The one-dimensional soft-Coulomb model of H₅⁺

Four electrons on a continuous line repel by w(r) = 1/√(r² + 1), in atomic units. Fixed nuclei of charges 1, 1, 1, 1 and 1 at x = −6, −3.5, −1, 3 and 6 attract each with v(x) = −1/√((x + 6)² + 1) − 1/√((x + 3.5)² + 1) − 1/√((x + 1)² + 1) − 1/√((x − 3)² + 1) − 1/√((x − 6)² + 1). E is the lowest singlet. Nuclear repulsion is not included.

Bounds, including those on v and orbital energies, are rounded outwards (lower ones down, upper ones up). Gaps come from the printed numbers.

Cutting the line at ±15 with Neumann conditions can only lower E, and v ≥ −0.372 outside. With one, two, three or four electrons out there, their repulsion dropped and the rest bounded as below, the energy is at least −4.347 − 0.372 = −4.719, −3.209 − 2 × 0.372 = −3.953, −1.803 − 3 × 0.372 = −2.919 or −4 × 0.372 = −1.488. So a lower bound for |x| < 15 holds on the whole line, up to −4.719.

At the nuclei, v(−6) = −1 − 1/√7.25 − 1/√26 − 1/√82 − 1/√145 = −1.761, v(−3.5) = −1/√7.25 − 1 − 1/√7.25 − 1/√43.25 − 1/√91.25 = −2.000, v(−1) = −1/√26 − 1/√7.25 − 1 − 1/√17 − 1/√50 = −1.951, v(3) = −1/√82 − 1/√43.25 − 1/√17 − 1 − 1/√10 = −1.821 and v(6) = −1/√145 − 1/√91.25 − 1/√50 − 1/√10 − 1 = −1.645. Inside the cuts, orbitals 1 to 5 have energies of at least −1.803, −1.598, −1.531, −1.333, −1.234. Dropping w gives E ≥ −2 × 1.803 − 2 × 1.598 = −6.802.

A preliminary trial state gives E ≤ −5.08. Bazley's inequality w ≥ P[P(w + c)⁻¹P]⁻¹P − c holds for any projection P and shift c > 0. If P keeps the orbital products with energy under the cutoff −5.08 + 6c, all others stay at or above −5.08, and a finite matrix gives the bound. Projected singly, the pairs in the orbitals (1,1,2,2), even or odd under exchange, would trade means for harmonic means:
pair | number | ⟨w⟩ | 1/⟨1/(w + 0.05)⟩ − 0.05
(1,1) even | 1 | 0.599 | 0.493
(1,2) odd | 3 | 0.355 − 0.086 ≈ 0.269 | 0.224
(1,2) even | 1 | 0.355 + 0.086 ≈ 0.441 | 0.299
(2,2) even | 1 | 0.387 | 0.255
First order is about −6.802 + 0.599 + 3 × 0.269 + 0.441 + 0.387 ≈ −4.568. The cutoff −4.78 keeps 360 singlets and gives −5.101. The best trial state's main configurations in the first eight orbitals have these uncertified weights.
orbitals | energy | in that matrix's lowest state | in the best trial state
(1,1,2,3) | −2 × 1.803 − 1.598 − 1.531 = −6.735 | 0.2382 | 0.2347
(1,1,2,2) | −2 × 1.803 − 2 × 1.598 = −6.802 | 0.2165 | 0.2112
(1,1,2,4) | −2 × 1.803 − 1.598 − 1.333 = −6.537 | 0.1208 | 0.1194
(1,2,2,3) | −1.803 − 2 × 1.598 − 1.531 = −6.530 | 0.0589 | 0.0575
(1,1,2,5) | −2 × 1.803 − 1.598 − 1.234 = −6.438 | 0.0433 | 0.0432
(1,2,3,3) | −1.803 − 1.598 − 2 × 1.531 = −6.463 | 0.0358 | 0.0360
(1,2,3,4) | −1.803 − 1.598 − 1.531 − 1.333 = −6.265 | 0.0302 | 0.0305
all others | – | 0.2563 | 0.2675

Rayleigh–Ritz with walls at ±15 gives upper bounds, and gaps are relative to w's effect, 1.70.
c | cutoff | Neumann states | lower | upper | gap | time
0.05 | −4.78 | 360 | −5.1008 | −5.0968 | 0.24% | 0.25 s
0.2 | −3.88 | 1271 | −5.0989 | −5.0975 | 0.082% | 1.5 s
So −5.0989 ≤ E ≤ −5.0975. Removing electrons in turn (the least spin is lowest, by Lieb–Mattis) leaves H₅²⁺ in [−4.34574, −4.34527], costing 0.75176 to 0.75363, then H₅³⁺ in [−3.20803, −3.20802], costing 1.13724 to 1.13772, then H₅⁴⁺ in [−1.80295, −1.80294], costing 1.40507 to 1.40509.

Moving the five nuclei gives:
spacings | nuclear repulsion | that plus E
1.5, 1.5, 3, 2 | 3.0426 | [−3.1209, −3.1173]
2, 2, 3.5, 2.5 | 2.4821 | [−3.0843, −3.0813]
2.5, 2.5, 4, 3 | 2.089301 | [−3.0096, −3.0081]
3, 3, 4.5, 3.5 | 1.8013 | [−2.9348, −2.9325]
4, 4, 5.5, 4.5 | 1.4097 | [−2.81847, −2.81777]
The total rises at each step outwards.